A spin-3 Bose gas with collision energies 0, 1, 4, 5: bounds for all particle numbers

N bosons of spin f = 3 share one spatial mode, so each has 7 states. With n_F the number of pairs of total spin F = 0, 2, 4, 6,
H = n₂ + 4 n₄ + 5 n₆.
Bound the ground-state energy E_N for every N, and the energy per pair e = lim 2E_N/N².

Bounds are rounded outwards (lower ones down, upper ones up). Gaps and percentages come from the printed numbers.

The energy per pair is linear in the fractions x_F of pairs with each F, and any condensate bounds it from above. In one Zeeman state the x_F are squared Clebsch–Gordan coefficients, and the energies are about 5 for |3⟩, 4.545 for |2⟩, 3.597 for |1⟩ and 3.290 for |0⟩. The lowest has x = (1/7, 4/21, 18/77, 100/231). Among all superpositions of two Zeeman states, the following have the two lowest interior minima. The state √p |3⟩ + √(1 − p) |−3⟩ has 5 p² + 5 (1 − p)² + (496/231) p(1 − p), which is 1403/462 ≤ 3.037 at p = 1/2. The state √p |1⟩ + √(1 − p) |−1⟩ has (277/77) p² + (277/77) (1 − p)² + (416/77) p(1 − p), which is 485/154 ≤ 3.150 at p = 1/2. A search over all 7 amplitudes finds nothing below the best of these, so e ≤ 3.037, with x ≈ (0.143, 0.298, 0.058, 0.501).

For k = 1, …, 6, the rank-k multipole's square, N + 2 Σ R_k(F) n_F with the 6j symbol R_k(F) = 7{3 3 F; 3 3 k}, isn't negative. So G_k = Σ R_k(F) x_F ≥ −1/(N − 1), which tends to 0. Minimizing over the x_F under such conditions bounds e from below. Start from e ≥ 0 at x₀ = 1, and each time impose the violated one that gains most.
1. G₁ = (−12 x₀ − 9 x₂ − 2 x₄ + 9 x₆)/12 is −1 there. Imposing G₁ ≥ 0 gives e ≥ 2.857, at x₀ = 3/7 and x₆ = 4/7. In its place, G₃ (which was −1.0) would give 0.857 and G₅ (which was −1.0) would give 0.705.
2. G₃ = (−6 x₀ + x₂ + x₄ + x₆)/6 is −1/3 there. Imposing G₃ ≥ 0 gives e ≥ 2.952, at x₀ = 1/7, x₂ = 1/3 and x₆ = 11/21. In its place, G₅ (which was −0.42) would give 2.952.
All 6 now hold. As Σ x_F = 1,
x₂ + 4 x₄ + 5 x₆ = 62/21 + (8/3) G₁ + (2/7) G₃ + (13/9) x₄,
so for every N, (62/21) N(N − 1) − (62/21) N ≤ 2E_N ≤ (1403/462) N(N − 1).

Unrounded, the best condensate has G₁ = 0, G₂ ≈ 0.42, G₃ = 0, G₄ ≈ 0.045, G₅ = 0, G₆ ≈ 0.27. With its energy rounded up to 3.037, the excess of 0.085 over 2.952 comes from the certificate's terms (multiplier times value in the unrounded state), led by (13/9)·0.0584 for x₄ (99%). The other 1% is rounding.

Any q of the bosons have at least the q-particle ground energy, so that energy per pair also bounds e. It can be taken for the plain H, or after subtracting the best multiples of the G_k.
q | levels | e ≥, plain | e ≥, with G_k | gap | time
2 | 4 | 0.000 | 2.952 | 11% | <1 ms
3 | 8 | 2.001 | 2.974 | 8.4% | 70 ms
4 | 18 | 2.001 | 2.985 | 6.9% | 0.1 s
6 | 58 | 2.413 | 2.998 | 5.2% | 0.2 s
8 | 151 | 2.590 | 3.010 | 3.6% | 0.2 s
12 | 676 | 2.752 | 3.017 | 2.7% | 0.9 s
Gaps are shares of 53/14 − 3.037, the gain over the mean pair energy. So 3.017 ≤ e ≤ 3.037, with the lower bound from the row q = 12, whose own certificate isn't printed. With the energy capped at that upper bound, the linear program proves that the optimal condensate has 0.117 ≤ x₀ and a spin per boson, √(12 G₁), of at most 0.62.

At finite N, the bounds on E_N are:
N | ≥ (same certificate) | ≥ (linear program at this N) | ≤ (diagonalization) | ≤ (condensate)
8 | 70.8 | 70.8 | 72.6 | 85.1
9 | 93.0 | 93.0 | 96.9 | 109.4
12 | 177.1 | 177.1 | 181.7 | 200.5
16 | 330.6 | 330.6 | 339.5 | 364.5
24 | 779.4 | 779.4 | 800.7 | 838.2